The one-dimensional exponential model of Li–H

Four electrons on a continuous line repel by w(r) = exp(−r/3), in atomic units. Fixed nuclei of charges 3 and 1 at x = −0.75 and 0.75 attract each with v(x) = −3 exp(−|x + 0.75|/3) − exp(−|x − 0.75|/3). E is the lowest triplet. Nuclear repulsion is not included.

Bounds, including those on v and orbital energies, are rounded outwards (lower ones down, upper ones up). Gaps come from the printed numbers.

Cutting the line at ±16 with Neumann conditions can only lower E, and v ≥ −0.023 outside. With one, two, three or four electrons out there, their repulsion dropped and the rest bounded as below, the energy is at least −6.034 − 0.023 = −6.057, −5.074 − 2 × 0.023 = −5.120, −2.913 − 3 × 0.023 = −2.982 or −4 × 0.023 = −0.092. So a lower bound for |x| < 16 holds on the whole line, up to −6.057.

At the nuclei, v(−0.75) = −3 − exp(−0.5) = −3.607 and v(0.75) = −3 exp(−0.5) − 1 = −2.820. Inside the cuts, orbitals 1 to 7 have energies of at least −2.913, −2.093, −1.513, −1.085, −0.759, −0.508, −0.320. Dropping w gives E ≥ −2 × 2.913 − 2.093 − 1.513 = −9.432.

A preliminary trial state gives E ≤ −6.27. Bazley's inequality w ≥ P[P(w + c)⁻¹P]⁻¹P − c holds for any projection P and shift c > 0. If P keeps the orbital products with energy under the cutoff −6.27 + 6c, all others stay at or above −6.27, and a finite matrix gives the bound. Projected singly, the pairs in the orbitals (1,1,2,3), even or odd under exchange, would trade means for harmonic means:
pair | number | ⟨w⟩ | 1/⟨1/(w + 0.15)⟩ − 0.15
(1,1) even | 1 | 0.766 | 0.737
(1,2) odd | 1.5 | 0.641 − 0.085 ≈ 0.556 | 0.526
(1,2) even | 0.5 | 0.641 + 0.085 ≈ 0.726 | 0.686
(1,3) odd | 1.5 | 0.533 − 0.026 ≈ 0.507 | 0.472
(1,3) even | 0.5 | 0.533 + 0.026 ≈ 0.559 | 0.490
(2,3) odd | 1 | 0.528 − 0.112 ≈ 0.416 | 0.357
First order is about −9.432 + 0.766 + 1.5 × 0.556 + 0.5 × 0.726 + 1.5 × 0.507 + 0.5 × 0.559 + 0.416 ≈ −6.013. The cutoff −5.37 keeps 376 triplets and gives −6.286. The best trial state's main configurations in the first eight orbitals have these uncertified weights.
orbitals | energy | in that matrix's lowest state | in the best trial state
(1,1,2,3) | −2 × 2.913 − 2.093 − 1.513 = −9.432 | 0.6044 | 0.6028
(1,1,2,5) | −2 × 2.913 − 2.093 − 0.759 = −8.678 | 0.2273 | 0.2274
(1,1,3,4) | −2 × 2.913 − 1.513 − 1.085 = −8.424 | 0.1221 | 0.1228
(1,1,4,5) | −2 × 2.913 − 1.085 − 0.759 = −7.670 | 0.0194 | 0.0198
(1,1,2,7) | −2 × 2.913 − 2.093 − 0.320 = −8.239 | 0.0114 | 0.0111
(1,2,3,5) | −2.913 − 2.093 − 1.513 − 0.759 = −7.278 | 0.0045 | 0.0047
(1,1,3,6) | −2 × 2.913 − 1.513 − 0.508 = −7.847 | 0.0031 | 0.0030
all others | – | 0.0078 | 0.0084

Rayleigh–Ritz with walls at ±16 gives upper bounds, and gaps are relative to w's effect, 3.15.
c | cutoff | Neumann states | lower | upper | gap | time
0.15 | −5.37 | 376 | −6.2856 | −6.2803 | 0.17% | 0.23 s
0.3 | −4.47 | 928 | −6.2836 | −6.2806 | 0.095% | 0.74 s
So −6.2836 ≤ E ≤ −6.2806. The trial state has ⟨Σw⟩ ≈ 2.78 and largest natural occupations 1.994, 0.997, 0.993, 0.009, with 2.47 and 1.53 electrons nearest to x = −0.75 and 0.75.

Moving the two nuclei gives:
distance | nuclear repulsion | that plus E
0.5 | 3w(0.5) = 2.5394 | [−4.0143, −4.0095]
1 | 3w(1) = 2.1496 | [−4.2863, −4.2816]
1.5 | 3w(1.5) = 1.81959 | [−4.4641, −4.4610]
2 | 3w(2) = 1.5403 | [−4.5844, −4.5804]
3 | 3w(3) = 1.1036 | [−4.7193, −4.7155]
The total falls at each step outwards.